Quantum bond vibrations in a C₁₅H₁₁ skeleton with one four-membered ring and two six-membered rings

In a Su–Schrieffer–Heeger model without Coulomb terms, 15 π electrons in all, each of spin ½, move on 15 carbon atoms, bonded along 1–2–3–4–5–6–7–8–9–10–5, 3–15–14–4, 6–12–13–14, 7–11. The one-electron matrix h has −t on each of the 17 bonds, and each t is the coordinate of its own untruncated oscillator, with the potential (t − 1)²/κ and the quantum ω. In units of an unstrained bond's hopping, κ = 0.6 and ω = 0.05. Enclose the ground energy E, counted from the free oscillators' zero-point energy.

Bounds are rounded outwards (lower ones down, upper ones up), and both terms of a bond's energy are rounded so as to lower it. The tables' gaps come from the printed numbers.

At t = 1, det(x + h) = x(x¹⁴ − 17x¹² + 109x¹⁰ − 338x⁸ + 540x⁶ − 427x⁴ + 136x² − 5). The occupied Hückel levels are −2.535, −2.084, −1.516, −1.345, −1.130, −0.896, −0.205, 0, the last singly, which before rounding give −19.423. A Lewis structure that doubles 1–2, 3–15, 5–10, 6–12, 7–11, 8–9, 13–14, at t = 1.6, gives E ≤ −7·2.6 = −18.2.

At any geometry the electrons' energy is at least −tr|X|, with X = h − μ, and tr|X| ≤ tr(A + XA⁻¹X)/2 for every matrix A > 0. That is quadratic in the t's, so H lies above a set of softened harmonic oscillators. For μ = 0 and a diagonal A, each atom adds −A/2. A bond gains −ct², with c the mean of 1/A on its two atoms, and its ground energy is −c/(1 − κc) + (ω/2)(√(1 − κc) − 1).
A = 2.1, as in McClelland's bound, gives E ≥ −15·1.05 − 17(0.6667 + 0.0039) = −27.1502. Better, take A = 1.5 on the two atoms with one bond, 2 on the seven atoms with two bonds and 2.4 on the six atoms with three bonds:
one bond of type 1–2: c = 7/12, 1 − κc = 13/20, energy −0.8975 − 0.0049
one bond of type 1–3: c = 13/24, 1 − κc = 27/40, energy −0.8025 − 0.0045
three bonds of type 2–2: c = 1/2, 1 − κc = 7/10, energy −0.7143 − 0.0041
seven bonds of type 2–3: c = 11/24, 1 − κc = 29/40, energy −0.6322 − 0.0038
five bonds of type 3–3: c = 5/12, 1 − κc = 3/4, energy −0.5556 − 0.0034
So E ≥ −(2·1.5 + 7·2 + 6·2.4)/2 − 1·0.9024 − 1·0.807 − 3·0.7184 − 7·0.636 − 5·0.559 = −26.8116.

From above, relaxing the bonds to t = 1 + κp, with p the bond order, moves the levels to −3.33, −2.75, −2.11, −1.88, −1.53, −1.28, −0.50, 0, at an elastic cost of 3.696. From the unrounded levels, that determinant gives E ≤ −23.048, and mixing in states with one phonon and one electron–hole pair gives E ≤ −23.076 (30 ms). The tables give upper minus lower bound relative to the upper bound's gain over Hückel, here 3.653. The choice A = |X|, with μ at the Fermi level, makes the inequality exact at one geometry, but here μ lies on the half-filled level, so |X| is singular. The first two rows are worked above, and the last bound is a separate certificate with a full matrix A.
A | E ≥ | gap
a number | −27.1502 | 112%
by number of bonds | −26.8116 | 102%
optimized (40 ms) | −23.325 | 6.8%

The optimized A leaves frequencies of 0.13 to 0.87 times ω. Against the determinant it loses 0.277, 45% of that in the potential's minimum and 55% in zero-point energy, while the phonon admixture gains 0.028. Uncertified:
bonds | relaxed t | mean t in the lower bound
1–2 | 1.55 | 1.54
2–3 | 1.24 | 1.24
3–4 | 1.11 | 1.13
3–15 | 1.51 | 1.47
4–5 | 1.37 | 1.36
4–14 | 1.35 | 1.33
5–6 | 1.28 | 1.29
5–10 | 1.32 | 1.32
6–7 | 1.23 | 1.23
6–12 | 1.41 | 1.40
7–8 | 1.30 | 1.29
7–11 | 1.45 | 1.45
8–9 | 1.41 | 1.41
9–10 | 1.39 | 1.39
12–13 | 1.36 | 1.36
13–14 | 1.42 | 1.41
14–15 | 1.12 | 1.14

one change | range of relaxed t | E ≥, optimized A | E ≤ | gap
ω = 0.03 | as above | −23.263 | −23.065 | 5.4%
ω = 0.3 | as above | −23.978 | −23.193 | 21%
ω = 0.5 | as above | −24.426 | −23.269 | 30%
ω = 1 | as above | −25.422 | −23.417 | 50%
κ = 0.1 | 1.03 to 1.09 | −20.094 | −20.022 | 12%
κ = 0.2 | 1.05 to 1.18 | −20.738 | −20.626 | 9.3%
κ = 0.3 | 1.07 to 1.27 | −21.381 | −21.233 | 8.2%
κ = 1.2 | 1.15 to 2.13 | −27.314 | −26.834 | 6.5%
κ = 1.5 | 1.17 to 2.43 | −29.351 | −28.738 | 6.6%